An infinite zigzag chain of Hg, with a cell of 9.5 bohr and model ions

The chain runs along x with period a = 9.5 bohr, and each cell holds Hg at (0, 1.5, 0), (1/2, −1.5, 0), given as (x/a, y, z) with y and z in bohr. The atoms are clamped model ions, with Z = 2, r_c = 1 for Hg. They repel as point charges, and attract an electron by −Z[erf(2r/r_c + 2) + erf(2r/r_c − 2)]/2r. Electrons, N = 4 per cell, move in all of three-dimensional space with kinetic energy p²/2 and repulsion 1/r (atomic units). Bound the ground-state energy per cell, e, in the limit of long periodic supercells.

Bounds are rounded outwards (lower ones down, upper ones up). Gaps and percentages come from the printed numbers.

From below. Replace the repulsion by erf(r/s)/r with s = 3, which is smaller and has a positive Fourier transform. Its energy then lies above its tangent at any reference charge (Onsager). Neutralize each ion by Gaussian clouds ∝ exp(−r²/w²), with the charges 2 (w = 2.1). The electrons become independent, and a cloud of charge q adds q erf(r/√(w² + s²))/r to its ion's potential, which makes it short-ranged:

r | 0.9 | 2 | 4 | 6 | 8
Hg | −0.26 | −0.44 | −0.061 | −0.0068 | −0.00050

The constants per cell are −N/(s√π) = −0.7523 for the electrons' self-energy, −1.0692 for the clouds', and 0.0864 from the leftover repulsions Σqq′ erfc(d/√(w² + w′² + s²))/d between sites at distance d. They come from these pairs, at unrounded d:

pair | d | number per cell | energy
Hg–Hg | 5.618 | 2 | 0.0852
Hg–Hg | 9.500 | 2 | 0.0012
others | – | – | 6×10⁻⁷

Neumann walls can only lower the levels, so cut space at a centred tube of cross-section 15 × 12. Outside it the potential exceeds −0.014, so nothing there lies below the Fermi level, −0.120. Each screened ion's potential is negative from the walls on, so adding its mirror images lowers the potential inside and makes it periodic. Those bands are certified with 3440 cosine and plane waves, where a Schur complement for the others costs 0.00021 (partly a fixed safety margin on the levels), and on 17 k-points, where concavity in k costs 0.00076. With both allowances they sum to at least −0.7498, and the occupied ones, with all but the farthest waves' part of that complement, are:

band | parity | near k = 0 | sampled range | electrons | energy
1 | even in z | −0.242 | −0.242 to −0.194 | 2 | −0.4511
2 | even in z | −0.120 | −0.194 to −0.120 | 2 | −0.2978
The energies total −0.7489. Concavity, the farthest waves and rounding take off another 0.0009.

From above. Take Bloch orbitals that vanish on the walls (2965 waves, periodic parts frozen around each of 6 k-points). Confining the electric field to the tube can only raise its energy (Thomson), which bounds the electrostatics by an Ewald sum over mirror images, whose cores only repel. The freezing damps exchange at separation r by no more than a factor 1 − (r/31)², and what lies beyond is negative and dropped.

trial state | kinetic | ions and Hartree ≤ | exchange ≤ | e ≤ | time
unpolarized | 0.6814 | −1.9016 | −0.7215 | −1.941 | 2 s

The lower bound depends on the clouds as follows, each with its own s. The sums list the three constants in the order above, and gaps are relative to the trial state's exchange energy.

clouds | s | constants + bands | e ≥ | gap to −1.941, over 0.7215 | time
points (w = 0) | 3.5 | −0.6448 − 1.2896 + 0.0331 − 0.6527 | −2.554 | 85% | 5 s
2 (w = 2.1) | 3 | −0.7523 − 1.0692 + 0.0864 − 0.7498 | −2.485 | 75% | 5 s
1.1 (w = 2) + 0.9 (w = 2.1) | 3 | −0.7523 − 1.0831 + 0.0817 − 0.7312 | −2.485 | 75% | 5 s

At fixed clouds, s trades two losses, measured here in the best trial state: the dropped repulsion erfc(r/s)/r, mirror images included, and the energy of the density's fluctuations about its mean.

s | dropped repulsion | fluctuations | constants + bands | e ≥
1.4 | 0.0734 | 0.959 | −1.6120 − 1.3747 + 0.0221 − 0.1164 | −3.081
2.1 | 0.152 | 0.485 | −1.0746 − 1.2409 + 0.0414 − 0.3381 | −2.613
3 | 0.278 | 0.243 | −0.7523 − 1.0692 + 0.0864 − 0.7498 | −2.485
3.8 | 0.402 | 0.147 | −0.5939 − 0.9359 + 0.1462 − 1.1466 | −2.531
4.5 | 0.517 | 0.101 | −0.5015 − 0.8371 + 0.2110 − 1.4915 | −2.620

The walls can also be moved in. The spreads are the electrons' uncertified rms y and z.

tube | potential outside ≥ | e ≥ (Neumann) | spread | e ≤ (Dirichlet) | spread
10 × 7 | −0.21 | −2.695 | some at the floor | −1.764 | 1.90, 1.20
13 × 10 | −0.043 | −2.500 | 2.15, 1.57 | −1.923 | 2.11, 1.45
15 × 12 | −0.014 | −2.485 | 2.09, 1.52 | −1.941 | 2.18, 1.53

So −2.485 ≤ e ≤ −1.941, a gap of 0.136 per electron. Per cell it is 75% of the trial exchange energy and 28% of the upper bound's size. Narrowing the tube to 10 × 7 costs 0.210 below and 0.177 above, and there the proved floor outside, which is not sharp, limits the Fermi level. At s = 3 the two losses make up 51.1% and 44.7% of the gap, and the band sum's allowances 0.2%, which leaves 4.0% for the rest.